An exciton in a spherical nanocrystal with an ionized acceptor

An electron (1) and a hole (2) have the mass ratio m₂/m₁ = 4. In excitonic units, without image forces, H = −0.4∇₁² − 0.1∇₂² + 2/r₁ − 2/r₂ − 1/r₁₂, in the continuum ball r < 1.5, with ψ = 0 at its wall. Enclose E, the lowest L = 0 level.

Bounds are rounded outwards (lower ones, floors and orbital energies down, and upper ones and Ritz values up). Gaps and differences come from the printed numbers.

With T₁ and T₂ the kinetic terms, 0.4T₁ + 0.04T₂ − 1/r₁₂ is hydrogen-like with 1/μ = 0.328, so it's at least −μ/2 ≥ −1.525. The rest, with 0.6T₁ and 0.96T₂, has independent particles. Their orbitals, bounded by local energies and named as in hydrogen, put floors under the first levels. The last column is an estimate from above, from the largest basis below.
level | orbitals | their energies | floor | Ritz value
1 | 1s 1s | 3.775, −10.417 | −8.167 | −6.728
2 | 2s 1s | 7.918, −10.417 | −4.024 | −0.935
3 | 1s 2s | 3.775, −2.598 | −0.348 | 0.755
4 | 2p 2p | 4.486, −2.602 | 0.359 | 2.235
5 | 1s 3s | 3.775, −0.669 | 1.581 | 2.847
Given a floor ρ under level 2, Temple's inequality is E ≥ ⟨H⟩ − variance/(ρ − ⟨H⟩) for ⟨H⟩ < ρ. Lehmann's method optimizes it, and can use any later floor that exceeds the previous level's Ritz value, as at levels 2 and 3.

Let x₁, x₂ and x₁₂ be the distances in units of the radius. Trial functions are (1 − x₁)(1 − x₂) times a polynomial Q in them.
Q = 1 has, in the unit ball, ⟨−½∇₁²⟩ = 5, ⟨−½∇₂²⟩ = 5, ⟨1/x₁⟩ = 5/2, ⟨1/x₂⟩ = 5/2 and ⟨1/x₁₂⟩ = 25/14. In H these count 16/45, 4/45, 4/3, −4/3 and −2/3 times. So ⟨H⟩ ≈ 1.7778 + 0.4444 + 3.3333 − 3.3333 − 1.1905, and E ≤ 1.032. That is above the floor −4.024, so Temple's bound is void.
Q = −1 + x₂ has ⟨−½∇₁²⟩ = 5, ⟨−½∇₂²⟩ = 7, ⟨1/x₁⟩ = 5/2, ⟨1/x₂⟩ = 7/2 and ⟨1/x₁₂⟩ = 133/66. So ⟨H⟩ ≈ 1.7778 + 0.6222 + 3.3333 − 4.6667 − 1.3434, and E ≤ −0.276. That is above the floor −4.024, so Temple's bound is void.
Q = −2 − x₁ + 6x₂ + x₁x₂ − 5x₂² + x₂x₁₂ has ⟨−½∇₁²⟩ = 510783/94418, ⟨−½∇₂²⟩ = 919100/47209, ⟨1/x₁⟩ = 105637/47209, ⟨1/x₂⟩ = 262822/47209 and ⟨1/x₁₂⟩ = 201971/94418. So ⟨H⟩ ≈ 1.9235 + 1.7306 + 2.9835 − 7.4229 − 1.4261, and E ≤ −2.211. That is above the floor −4.024, so Temple's bound is void.

All Q up to a given degree, with gaps relative to ⟨1/r₁₂⟩ ≈ 1.42:
degree | functions | level whose floor is used | Lehmann lower | Ritz upper | relative gap | seconds, given the integrals
0 | 1 | – | no bound | 1.032 | – | 0.003
1 | 4 | – | no bound | −1.024 | – | 0.003
2 | 10 | – | no bound | −2.967 | – | 0.004
3 | 20 | 2 | −78 | −4.6 | 52 | 0.007
4 | 35 | 2 | −27 | −5.76 | 15 | 0.008
5 | 56 | 2 | −15.4 | −6.39 | 6.3 | 0.009
7 | 120 | 2 | −7.34 | −6.710 | 0.44 | 0.02
9 | 220 | 3 | −6.7356 | −6.7286 | 0.0049 | 0.06
The first of these printed bounds to beat the floor −8.167 is at degree 7.

At degree 5, keeping only some powers of x₁₂, with the best Ritz value standing for E:
powers | functions | Lehmann | Ritz | E − Lehmann | Ritz − E
0 only | 21 | −16.2 | −6.36 | 9.5 | 0.37
0, 2, 4 | 34 | −16.2 | −6.37 | 9.5 | 0.36
0, 1 | 36 | −15.7 | −6.38 | 9.0 | 0.35

The best function's kinetic energies are 1.856 and 10.00, and the central charge contributes 2.829 and −20.00 (uncertified). As the radius varies:
radius | lower | upper
0.9 | −2.49440 | −2.49434
1.2 | −5.3327 | −5.3316
1.5 | −6.7356 | −6.7286
1.8 | −7.582 | −7.532